Raising a lower bound a few operators at a time: 4 electrons in 3 orbitals of nitrous oxide with its N1–N2 bond stretched to 1.30 Å

Nitrous oxide (N₂O, SMILES [N-]=[N+]=O, with its heavy atoms numbered from the left), with its N1–N2 bond stretched from 1.11 to 1.30 Å. Bond lengths in Å: N2–O 1.15. We keep 4 electrons in 3 localized RHF/6-31G orbitals, and freeze the other 18. Filled in the mean field: 1 = p(O), 2 = π(N1–N2). Empty: 3 = π*(N1–N2–O).

Let a_p and b_p remove an up and a down electron from orbital p, and E_pq = a_p†a_q + b_p†b_q. Then H = Σ h_pq E_pq + ½ Σ (pq|rs) (E_pq E_rs − δ_qr E_ps) is defined by these rounded integrals, with h_pq = h_qp and (pq|rs) = (qp|rs) = (rs|pq). Any others are set to zero. That can drop small repulsion integrals, apart from their mean field, which we add to h. With that and the rounding, this H is only a model of the active space. Energies are in millihartree.
h11 = −1903, h22 = −1741, h33 = −1492, h12 = −187, h13 = −26, h23 = 155
(11|11) = 659, (11|22) = 323, (11|33) = 426, (22|22) = 528, (22|33) = 505, (33|33) = 529
(12|12) = 31, (13|13) = 114, (23|23) = 161
(11|12) = 31, (11|13) = 145, (11|23) = −81, (22|12) = 3, (22|13) = −94, (22|23) = 6, (33|12) = 18, (33|13) = −44, (33|23) = −32
(12|23) = −68, (13|23) = −18

E₀ is the lowest energy of this finite-basis H for 4 electrons with total spin 0. ⟨H⟩ is linear in the moments γ_pq = ⟨E_pq⟩ and Γ(pq|rs) = ⟨E_pq E_rs⟩ − δ_qr γ_ps, the spin-free one- and two-electron reduced density matrices (RDMs). As H is real, we can take the state to be real, with γ_pq = γ_qp and Γ(pq|rs) = Γ(rs|pq) = Γ(qp|sr). Minimizing ⟨H⟩ over all values of the moments that meet a chosen set of necessary conditions is a semidefinite program, and gives a lower bound (the variational 2-RDM method, or bootstrap).

Our operators are the excitations E_pq, the triplet excitations M_pq = √6 b_p†a_q, the singlet pairs S_pq = b_q a_p + b_p a_q, the triplet pairs T_pq = √6 a_q a_p, the hole pairs S† and T†, and c_p = √2 a_p and c†. The square roots only clear fractions. Averaging a state over all directions of its spin leaves γ and Γ unchanged, so we always do so, for trial states too. Then γ and Γ determine the averages of our operators' products. Normal ordering gives
⟨E_pq†E_rs⟩ = δ_pr γ_qs + Γ(qp|rs)
⟨M_pq†M_rs⟩ = 3δ_pr γ_qs − Γ(qp|rs) − 2Γ(qs|rp)
⟨S_pq†S_rs⟩ = Γ(pr|qs) + Γ(ps|qr)
For holes, add 2δ_pq w_rs + 2δ_rs w_pq − δ_ps w_rq − δ_rq w_ps to each Γ(pq|rs), where w = δ − γ.

The N-representability conditions that we impose are:
- Sum rules, two for the number of electrons and one for the total spin: R = Σ γ_pp − 4, R_pq = Σ_r Γ(pq|rr) − 3γ_pq and V_pq = Σ_r Γ(pr|rq) are zero.
- Box bounds: 0 ≤ γ_pp ≤ 2, 0 ≤ Γ(pp|qq) ≤ 4, and any other γ is within ±1 and Γ within ±2.
- ⟨A†A⟩ ≥ 0 for each single operator A above.
- The square O†O has ⟨O†O⟩ ≥ 0 for every real combination O of the operators in a chosen basis, so that their moment matrix ⟨A†B⟩ is positive semidefinite. It has a block for each type of operator, and the constant 1 counts as type E. Complete blocks give the P (S, T), Q (S†, T†) and G (E, M) conditions. With only two holes, Q alone would already be exact.

This H is small enough to diagonalize, so we do that first. To make a trial state, we take the main kets of the exact lowest state, and optimize and round their amplitudes. This trial state, which we don't normalize, gives an upper bound. In its kets, pq creates the singlet pair a_p†b_q† + a_q†b_p†, and pp creates a_p†b_p†.
ψ = 100|11 22⟩ − 22|11 33⟩ − 10|22 33⟩ − 8|12 33⟩ − 3|11 23⟩
Its energy is U ≈ −4921.053, and its correlation energy, counted from its first ket, is 50. The orbitals hold 1.97, 1.90 and 0.13 electrons. By the gap we mean U minus the lower bound, and by a gain or loss a rise or fall of the lower bound. We also solve with complete blocks beforehand, and use that bound and E₀ to judge our progress and decide when to stop.

We start with an empty basis. The bound is then −7719.

At each step we look for single operators or small groups that would rule out the current minimizer, and shortlist them, mainly by cheap estimates that use ψ. We try each candidate by solving again, and keep the one that raises the bound most per operator. Those that we show or work through are picked afterwards: the winner, and a sample that favours large gains and violations. Choices are made before rounding, and ties or very near ties are broken arbitrarily. Gains, losses and computed bounds follow from the rounded gaps, so a very small gain or loss shows as zero. Moments, matrix entries, weights and other diagnostics are each rounded from unrounded values, so they can disagree in the last digits, or show as zero when small. Numbers are computed in floating point unless they are called proved. Proved bounds are rounded outwards, and the windows between them come from the printed numbers, as do percentages. By the minimizer we mean the optimal moments, taken near their analytic centre if they aren't unique.

The dual solution is a certificate: it writes ⟨H⟩ as the bound plus nonnegative terms, such as weighted squares. A term's slack is its value in ψ, so the slacks add up to the gap and show where the bound, or ψ, falls short. In a tight certificate, an operator's square can therefore have a large weight only if the operator nearly annihilates ψ. A certificate's split into squares isn't unique, so squares that we quote in different places can come from different splits. In tables, O combines the new operators, and perhaps some already in the basis, so that its square has a negative average at the minimizer.

Step 1. The gap is 2798. We try 22 candidates, and show 6.
Terms with most slack, taking at most one from each block: 378(2 + Γ(11|13)) has 754; 205(2 − Γ(13|22)) has 412; 136(2 − Γ(12|32)) has 272.
The off-diagonal moments that lower the minimizer's energy most, relative to ψ, are Γ(11|13) = −2 (0.00 in ψ; coefficient 290 in ⟨H⟩, counting every term with this moment), Γ(13|22) = 2 (0.00 in ψ; coefficient −188 in ⟨H⟩), γ12 = 1 (0.05 in ψ; coefficient −374 in ⟨H⟩) and Γ(11|23) = 2 (−0.09 in ψ; coefficient −162 in ⟨H⟩).
add | O | ⟨O†O⟩ | in ψ | gain
M11, M12, M13 | M11 − M12 − M13 | −36 | 0.1 | 1062
M11, M12, M13, M22 | M12 + M13 − 0.8 M11 + 0.8 M22 | −50 | 0.1 | 1532
M12, M13, M22 | M12 + M13 + M22 | −36 | 0.1 | 776
S11, S13 | S13 + 0.6 S11 | −3.4 | 1.5 | 644
S11†, S13† | S11† + S13† | −8.0 | 0.04 | 756
S12†, S22†, S23† | S23† − 0.8 S12† + 0.8 S22† | −15 | 0.2 | 678
We keep M11, M12, M13 and M22. Since M13 puts an electron into the nearly full p(O), it nearly annihilates ψ, and its square averages to only 0.092 there. The new certificate has M13 in the square of M13 − 0.58 M11 + 0.36 M22 + 0.27 M12, with weight 109, and its cross terms with M13 supply 173 of the coefficient 310 of γ23 in ⟨H⟩.

Step 2. The gap is 1266. We try 22 candidates, and show 8.
Terms with most slack: 136(2 − Γ(12|32)) has 272; 161(2 + Γ(23|23)) has 256; 114(2 + Γ(13|13)) has 207.
Off the diagonal, the energy is lowered most by Γ(13|22) = 2 (0.00 in ψ; coefficient −188 in ⟨H⟩), γ12 = 1 (0.05 in ψ; coefficient −374 in ⟨H⟩) and Γ(11|23) = 2 (−0.09 in ψ; coefficient −162 in ⟨H⟩).
The minimizer has Γ(13|13) = −2 (−0.19 in ψ; coefficient 114 in ⟨H⟩), γ11 = 2, γ33 = 0 and Γ(13|31) = 0. For O = E13 + 0.6 E31,
⟨O†O⟩ = [γ33 + Γ(13|31)] + 0.36[γ11 + Γ(13|31)] + 1.2Γ(13|13) = 0.00 + 0.72 − 2.40 = −1.68, against 0.48 in ψ.
Adding E13 and E31 would constrain Γ(13|13), whose box-bound term has slack 207. They gain 177.
Other candidates:
add | O | ⟨O†O⟩ | in ψ | gain
E12, E23 | E12 − E23 | −4.0 | 0.15 | 167
E23, E32 | E23 + 0.6 E32 | −1.7 | 0.29 | 244
M21 | M12 − M21 | −12 | 0.6 | 266
M23 | M12 + M23 | −12 | 0.4 | 600
S11, S22, S33 | S33 + 0.7 S11 + 0.7 S22 | −11 | 2.4 | 407
S11, S33 | S33 + 0.6 S11 | −3.4 | 1.2 | 149
S22†, S23† | S22† + S23† | −8.0 | 0.13 | 152
We keep M23, which moves an electron from π*(N1–N2–O) to π(N1–N2) and flips its spin. The operator M23 + 2 M13 puts an electron into the combination of orbitals φ2 + 2φ1 (where φ_p is orbital p), which already holds 1.99 electrons. So its square averages to only 0.10 in ψ, against 0.31 for M23 alone. The new certificate has M23 in the square of M13 − 0.83 M11 + 0.67 M12 + 0.6 M23 + …, with weight 56, and its cross terms with M23 supply all of the coefficient −136 of Γ(12|32) in ⟨H⟩.

Step 3. The gap is 666. We try 22 candidates, and show 9.
Terms with most slack: 161(2 + Γ(23|23)) has 256; 114(2 + Γ(13|13)) has 207; 36(2 − Γ(13|23)) has 67.
Off the diagonal, the energy is lowered most by Γ(13|22) = 2 (0.00 in ψ; coefficient −188 in ⟨H⟩), Γ(11|23) = 2 (−0.09 in ψ; coefficient −162 in ⟨H⟩), Γ(23|23) = −2 (−0.41 in ψ; coefficient 161 in ⟨H⟩) and γ12 = 0.65 (0.05 in ψ; coefficient −374 in ⟨H⟩).
The minimizer has Γ(12|12) = −2 (0.04 in ψ; coefficient 31 in ⟨H⟩), Γ(12|21) = 0.74 (−1.85 in ψ; coefficient 31 in ⟨H⟩), γ11 = 0.92, γ22 = 1.17 and Γ(11|22) = 1.01. For O = M21 − 0.9 M12,
⟨O†O⟩ = [3γ11 − 2Γ(11|22) − Γ(12|21)] + 0.81[3γ22 − 2Γ(11|22) − Γ(12|21)] + 5.4Γ(12|12) = 0.00 + 0.61 − 10.80 = −10.19, against 0.5 in ψ.
Adding M21 would constrain Γ(12|12) and Γ(13|22), whose box-bound terms have slack 63 + 2 = 65. It gains 90.
Other candidates:
add | O | ⟨O†O⟩ | in ψ | gain
E13, E31 | E31 + 0.8 E13 | −2.3 | 1.6 | 140
E23, E32 | E32 + 0.8 E23 | −2.6 | 1.3 | 227
M21, M31, M32 | M23 + M31 + 0.7 M21 − 0.7 M32 | −27 | 6.3 | 644
M31 | M31 + 0.8 M23 | −8.0 | 5.1 | 217
M32 | M32 − 0.8 M23 | −7.7 | 3.8 | 291
S11, S22, S33 | S11 + 0.9 S22 + 0.7 S33 | −16 | 5.7 | 369
S12, S33 | S12 − 0.8 S33 | −2.3 | 1.6 | 27
S11†, S22†, S33† | S11† + S22† + S33† | −24 | 1.7 | 564
We keep M32, which moves an electron from π(N1–N2) to π*(N1–N2–O) and flips its spin.

Step 4. The gap is 375. We try 22 candidates, and show 7.
Terms with most slack: 114(2 + Γ(13|13)) has 207; the square of M23 − 0.91 M32 + 0.36 M11 − 0.31 M13 + … with weight 27 has 68; 31(2 + Γ(12|12)) has 63.
Off the diagonal, the energy is lowered most by Γ(11|13) = −1.09 (0.00 in ψ; coefficient 290 in ⟨H⟩), Γ(13|13) = −2 (−0.19 in ψ; coefficient 114 in ⟨H⟩) and Γ(12|23) = 1.09 (0.01 in ψ; coefficient −136 in ⟨H⟩).
The minimizer has Γ(11|13) = −1.09 (0.00 in ψ; coefficient 290 in ⟨H⟩), Γ(11|11) = 0.76 (1.96 in ψ), Γ(11|33) = 1.11 and Γ(13|31) = −0.48. For O = S13 + 0.8 S11,
⟨O†O⟩ = [Γ(11|33) + Γ(13|31)] + 1.28Γ(11|11) + 3.2Γ(11|13) = 0.63 + 0.97 − 3.49 = −1.89, against 2.6 in ψ.
Adding S11 and S13 gains 12.
Other candidates:
add | O | ⟨O†O⟩ | in ψ | gain
E13, E31 | E13 + E31 | −2.4 | 1.5 | 134
M21 | M12 − M21 | −12 | 0.6 | 145
M31 | M13 − M31 | −7.9 | 4.6 | 192
S11, S22, S33 | S11 + 0.8 S22 + 0.7 S33 | −10 | 5.1 | 196
S11†, S22† | S11† + S22† | −7.8 | 0.38 | 62
S12†, S22† | S22† + 0.6 S12† | −1.0 | 0.11 | 36
We keep M31, which moves an electron from p(O) to π*(N1–N2–O) and flips its spin.

Step 5. The gap is 182.7. We try 20 candidates, and show 9.
Terms with most slack: the square of M23 − 0.96 M11 − 0.78 M32 − 0.71 M12 + … with weight 28 has 63; 31(2 + Γ(12|12)) has 63; the square of S22† with weight 84 has 15.
Off the diagonal, the energy is lowered most by Γ(11|13) = −0.52 (0.00 in ψ; coefficient 290 in ⟨H⟩), γ12 = 0.26 (0.05 in ψ; coefficient −374 in ⟨H⟩), Γ(23|32) = −0.52 (−0.03 in ψ; coefficient 161 in ⟨H⟩) and Γ(12|12) = −2 (0.04 in ψ; coefficient 31 in ⟨H⟩).
The minimizer has Γ(11|13) = −0.52 (0.00 in ψ; coefficient 290 in ⟨H⟩), Γ(11|11) = 1.07 (1.96 in ψ), γ33 = 0.88 (0.13 in ψ), γ11 = 1.48, γ13 = −0.09, Γ(11|33) = 0.77 and Γ(13|31) = −0.31. For O = S13† + 0.9 S11†,
⟨O†O⟩ = [2 − γ11 − γ33 + Γ(11|33) + Γ(13|31)] + 0.81[4 − 4γ11 + 2Γ(11|11)] + 1.8[2Γ(11|13) − 2γ13] = 0.10 + 0.18 − 1.55 = −1.27, against 0.03 in ψ.
Adding S11† and S13† gains 103.6.
Other candidates:
add | O | ⟨O†O⟩ | in ψ | gain
E12, E21 | E12 + E21 | −2.4 | 0.24 | 36.7
M21 | M12 − M21 | −12 | 0.6 | 160.4
S11, S22, S33 | S11 + S22 + 0.6 S33 | −5.6 | 6.5 | 52.5
S11†, S22† | S11† + S22† | −7.8 | 0.38 | 61.9
S11†, S23† | S23† − 0.8 S11† | −0.77 | 0.045 | 16.1
S11†, S33† | S11† + 0.5 S33† | −0.47 | 0.60 | 25.1
S13†, S22† | S22† − 0.8 S13† | −0.31 | 0.18 | 6.5
S13†, S23† | S23† + 0.8 S13† | −0.20 | 0.003 | 13.7
We keep M21, which moves an electron from p(O) to π(N1–N2) and flips its spin.

If a square averages to −v at the minimizer, forcing it up to zero should raise the bound by about kv²/2, where k is its stiffness. A new operator often gains more than that, since it allows other squares too. One extra solve gives the stiffness of every square: 1/k = gᵀ(∇²Φ)⁻¹g, where g is the gradient of that average with respect to the independent moments, and Φ = −μ Σ log det is the interior-point solver's barrier, summed over the blocks and scalar inequalities, at the central path's point with μ = gap/200. These estimates can be a poor guide, so we leave them out at steps where box bounds account for much of the gap, and out of a step's table, or its set of worked examples, if that has an estimate far above the gap.

Step 6. The gap is 22.33. We try 12 candidates, and show 9.
Terms with most slack: the square of M23 + 0.97 M21 + 0.63 M13 − 0.59 M22 + … with weight 35 has 16.
(a) The minimizer has Γ(11|11) = 1.74 (1.96 in ψ) and Γ(11|13) = −0.14 (0.00 in ψ; coefficient 290 in ⟨H⟩). For A = S11†, B = S13† and C = S33†,
⟨A†A⟩ = 4 − 4γ11 + 2Γ(11|11) = 0.02
⟨A†B⟩ = −2γ13 + 2Γ(11|13) = −0.19, ⟨B†B⟩ = 2 − γ11 − γ33 + Γ(11|33) + Γ(13|31) = 0.02
⟨A†C⟩ = 2Γ(13|13) = −0.73, ⟨B†C⟩ = −2γ13 + 2Γ(13|33) = 0.10, ⟨C†C⟩ = 4 − 4γ33 + 2Γ(33|33) = 3.23
So O = A + 0.7B + 0.2C has ⟨O†O⟩ = −0.37, against 0.037 in ψ.
Adding S11†, S13† and S33† would give the enlarged matrix the lowest eigenvalue −0.25, whose eigenvector's square has stiffness 230, which suggests a gain of 7.2. They gain 22.00.
(b) The minimizer has Γ(11|13) = −0.141 (0.00 in ψ; coefficient 290 in ⟨H⟩), Γ(11|11) = 1.74 (1.96 in ψ), γ33 = 0.38 (0.13 in ψ), γ11 = 1.866, γ13 = −0.046, Γ(11|33) = 0.49 and Γ(13|31) = −0.23. For O = S11† + S13†,
⟨O†O⟩ = [4 − 4γ11 + 2Γ(11|11)] + [2 − γ11 − γ33 + Γ(11|33) + Γ(13|31)] + 2[2Γ(11|13) − 2γ13] = 0.02 + 0.01 − 0.38 = −0.35, against 0.037 in ψ.
Adding S11† and S13† would give eigenvalue −0.18 and stiffness 270, so we expect 4.4. They gain 10.77.
Gains from other candidates: S11†, S22† and S33† → 21.26; S11† and S23† → 0.62; S11† and S33† → 9.47; S12† and S23† → 7.19; S13† and S22† → 0.06; S22† and S23† → 0.81; S22† and S33† → 8.61.
We keep S11†, S13† and S33†. To see why S11† and S33† go together, note that S11†|22 33⟩ = S33†|11 22⟩. These kets have amplitudes −10 and 100 in ψ, so they cancel in S11† + 0.1 S33†. Its square averages to 0 in ψ, against 0.037 for S11† alone. The new certificate has S33† in the square of S11† + 0.47 S13† + 0.11 S33†, with weight 265, and its cross terms with S33† supply all of the coefficient 114 of Γ(13|13) in ⟨H⟩.

With 11 operators added, the bound is −4921.384 and the gap is 0.331. We stop here, because little is left to gain in this way.

To judge what completing one block would gain, we can add up kv²/2 over the negative eigenvectors that it would have at the last minimizer:
block | lowest eigenvalue | Σ kv²/2 | gain
E | −0.0016 | 0.016 | 0.026
M | 0 | 0 | 0.000
S | 0.0086 | 0 | 0.000
S† | −0.040 | 0.27 | 0.181
T | 0.043 | 0 | 0.000
T† | 0 | 0 | 0.000
Completing every block, which gives all of P, Q and G, would leave a gap of 0.150. Adding the T1 and T2 conditions as well, ⟨O†O + OO†⟩ ≥ 0 for every cubic O, would leave 0.150.

Call an orbital full if it holds over 1.5 electrons in ψ, empty if under 0.5, and otherwise half-full. This is what the bound loses when a whole class of operators is taken out of the basis, leaving aside the constant and any linear operators:
block | takes electrons from | puts them into | operators | loss
M | full | full | 4 | 1162
M | empty | full | 2 | 459
M | full | empty | 2 | 360
S† | – | full, full | 1 | 22.00
S† | – | empty, full | 1 | 12.53
S† | – | empty, empty | 1 | 11.23

For a proof in whole numbers, we take the conditions that we chose, and leave out operators or split blocks wherever that loses little. We then search for whole numbers near their sum-of-squares certificate for 400⟨H⟩, by lattice reduction and simulated annealing, having found nothing good enough for 10⟨H⟩, 20⟨H⟩, 40⟨H⟩ or 100⟨H⟩. Each Gram matrix Z below is given by its lower triangle. It is positive semidefinite, since in Gaussian elimination every pivot is positive, and so Σ Z_AB ⟨A†B⟩ ≥ 0.

M22: 71399
M11: 35553 50240
M23: −4735 6127 49925
M12: 9775 −5451 10416 8605
M21: −8699 2794 7200 −2067 3100
M32: −332 −1765 −10733 −2538 −1349 2335
M13: 9087 5358 2107 1706 −672 −626 1324
M31: −1561 −874 3026 672 465 −631 −48 218
Pivots: 71399, 32536, 47398, 2.7, 0.23, 0.03, 3.7, 0.003

S11†: 106143
S13†: 49844 23505
S33†: 11328 5318 1209
Pivots: 106143, 99, 0.007

Sum rules: −373033 R + 33588 R11 + 20304 R12 − 41500 R13 + 190128 R22 − 47392 R23 + 116391 R33 + 36646 V11 − 11448 V12 − 14972 V13 + 129669 V22 + 21790 V23 − 13009 V33
Subtract the averages of all these from 400⟨H⟩. For example, these coefficients of 400⟨H⟩ split as follows:
γ12: −149600 = −88686 (M) − 60912 (sum rules) − 2 (remainder)
γ23: 124000 = −18174 (M) + 142176 (sum rules) − 2 (remainder)
Γ(11|23): −64800 = −17408 (M) − 47392 (sum rules)
Γ(12|21): 12400 = −153917 (M) + 166315 (sum rules) + 2 (remainder)
Γ(12|33): 14400 = −5904 (M) + 20304 (sum rules)
Γ(13|13): 45600 = 288 (M) + 45312 (S†)
Γ(13|23): −14400 = −14400 (M)
Γ(13|31): 45600 = −1542 (M) + 23505 (S†) + 23637 (sum rules)
Γ(23|23): 64400 = 64398 (M) + 2 (remainder)
Γ(23|32): 64400 = −52260 (M) + 116660 (sum rules)
The remainder is −1968550 − 2γ12 − 2γ23 + 2Γ(11|12) − 2Γ(12|12) + 2Γ(12|21) + 2Γ(12|32) + Γ(22|33) + 2Γ(23|23) + 2Γ(23|33), which by the box bounds is at least −1968578.
So E₀ ≥ −1968578/400. The computed bound was −4921.384, so this shorter proof gives up 0.061.

With the trial state, we have proved −4921.445 ≤ E₀ ≤ −4921.053, a window of 0.392, or 0.78% of ψ's correlation energy. Our earlier diagonalization gave E₀ ≈ −4921.203, so the lower bound is off by 0.242 and the upper by 0.150.